Quantum bond vibrations in a C₁₈H₁₂²⁻ skeleton with one five-membered ring, two six-membered rings and one eight-membered ring

In a Su–Schrieffer–Heeger model without Coulomb terms, 20 π electrons in all, each of spin ½, move on 18 carbon atoms, bonded along 1–2–3–4–5–6–7–8–9–10–11–1, 2–9, 4–18–17–16–15–5, 6–12–13–14–15. The one-electron matrix h has −t on each of the 21 bonds, and each t is the coordinate of its own untruncated oscillator, with the potential (t − 1)²/κ and the quantum ω. In units of an unstrained bond's hopping, κ = 1 and ω = 0.1. Enclose the ground energy E, counted from the free oscillators' zero-point energy.

Bounds are rounded outwards (lower ones down, upper ones up), and both terms of a bond's energy are rounded so as to lower it. The tables' gaps come from the printed numbers.

At t = 1, det(x + h) = (x − 1)²(x + 1)(x¹⁵ + x¹⁴ − 19x¹³ − 19x¹² + 141x¹¹ + 139x¹⁰ − 520x⁹ − 494x⁸ + 1000x⁷ + 882x⁶ − 951x⁵ − 723x⁴ + 369x³ + 197x² − 35x − 9). The occupied Hückel levels are −2.466, −2.201, −1.813, −1.534, −1.319, −1.000, −1.000, −0.694, −0.290, 0.164, which give −24.306. A Lewis structure that doubles 1–11, 2–3, 4–18, 5–15, 6–12, 7–8, 9–10, 13–14, at t = 2, gives E ≤ −8·3 = −24.

At any geometry the electrons' energy is at least −tr|X| + 2μ, with X = h − μ, and tr|X| ≤ tr(A + XA⁻¹X)/2 for every matrix A > 0. That is quadratic in the t's, so H lies above a set of softened harmonic oscillators. For μ = 0 and a diagonal A, each atom adds −A/2. A bond gains −ct², with c the mean of 1/A on its two atoms, and its ground energy is −c/(1 − κc) + (ω/2)(√(1 − κc) − 1).
A = 2.5, as in McClelland's bound, gives E ≥ −18·1.25 − 21(0.6667 + 0.0113) = −36.738. Better, take A = 2.4 on the twelve atoms with two bonds and 2.8 on the six atoms with three bonds:
seven bonds of type 2–2: c = 5/12, 1 − κc = 7/12, energy −0.7143 − 0.0119
ten bonds of type 2–3: c = 65/168, 1 − κc = 103/168, energy −0.6311 − 0.0109
four bonds of type 3–3: c = 5/14, 1 − κc = 9/14, energy −0.5556 − 0.01
So E ≥ −(12·2.4 + 6·2.8)/2 − 7·0.7262 − 10·0.642 − 4·0.5656 = −36.5658.

From above, relaxing the bonds to t = 1 + κp, with p the bond order, moves the levels to −3.82, −3.46, −2.91, −2.44, −2.15, −1.61, −1.57, −1.08, −0.60, 0.18, at an elastic cost of 7.342. From the unrounded levels, that determinant gives E ≤ −31.576, and mixing in states with one phonon and one electron–hole pair gives E ≤ −31.667 (30 ms). The unrounded levels' HOMO–LUMO gap goes from 0.355 to 0.834. The tables give upper minus lower bound relative to the upper bound's gain over Hückel, here 7.361. The choice A = |X|, with μ at the Fermi level, makes the inequality exact at one geometry. At the relaxed one its diagonal is 2.13, 2.48, 1.85, 2.50, 2.35, 2.44, 2.12, 2.13, 2.42, 2.16, 2.23, 2.12, 2.23, 2.11, 2.51, 2.03, 2.25, 2.04. The first two rows are worked above, and the last bound is a separate certificate with a full matrix A.
A | E ≥ | gap
a number | −36.738 | 69%
by number of bonds | −36.5658 | 67%
|X| with every t ≈ 1.58 | no bound: the oscillators are unstable | undefined
|X| at the relaxed geometry | no bound: the oscillators are unstable | undefined
optimized (40 ms) | −32.035 | 5.0%

The optimized A leaves frequencies of 0.25 to 0.79 times ω. Against the determinant it loses 0.459, 7.0% of that in the potential's minimum and 93.0% in zero-point energy, while the phonon admixture gains 0.091. Uncertified:
bonds | Hückel p | relaxed t | mean t in the lower bound
1–2 | 0.62 | 1.64 | 1.60
1–11 | 0.59 | 1.60 | 1.61
2–3 | 0.44 | 1.36 | 1.42
2–9 | 0.51 | 1.55 | 1.52
3–4 | 0.60 | 1.68 | 1.62
4–5 | 0.44 | 1.39 | 1.42
4–18 | 0.57 | 1.52 | 1.53
5–6 | 0.52 | 1.55 | 1.52
5–15 | 0.55 | 1.57 | 1.56
6–7 | 0.44 | 1.33 | 1.38
6–12 | 0.64 | 1.68 | 1.63
7–8 | 0.77 | 1.86 | 1.81
8–9 | 0.49 | 1.38 | 1.41
9–10 | 0.53 | 1.57 | 1.57
10–11 | 0.69 | 1.69 | 1.66
12–13 | 0.63 | 1.60 | 1.61
13–14 | 0.71 | 1.74 | 1.70
14–15 | 0.55 | 1.53 | 1.53
15–16 | 0.54 | 1.52 | 1.52
16–17 | 0.68 | 1.67 | 1.66
17–18 | 0.66 | 1.67 | 1.66

one change | range of relaxed t | E ≥, relaxed A | E ≥, optimized A | E ≤ | gap
ω = 0.03 | as above | unstable | −31.725 | −31.604 | 1.7%
ω = 0.3 | as above | unstable | −32.829 | −31.822 | 13%
ω = 0.5 | as above | unstable | −33.547 | −31.952 | 21%
ω = 1 | as above | unstable | −35.169 | −32.210 | 37%
κ = 0.1 | 1.04 to 1.08 | −25.092 | −25.091 | −25.041 | 6.8%
κ = 0.2 | 1.08 to 1.16 | −25.873 | −25.870 | −25.776 | 6.4%
κ = 0.3 | 1.12 to 1.24 | −26.652 | −26.645 | −26.510 | 6.1%
κ = 1.2 | 1.38 to 2.05 | unstable | −33.576 | −33.148 | 4.8%
κ = 1.5 | 1.44 to 2.35 | unstable | −35.899 | −35.377 | 4.7%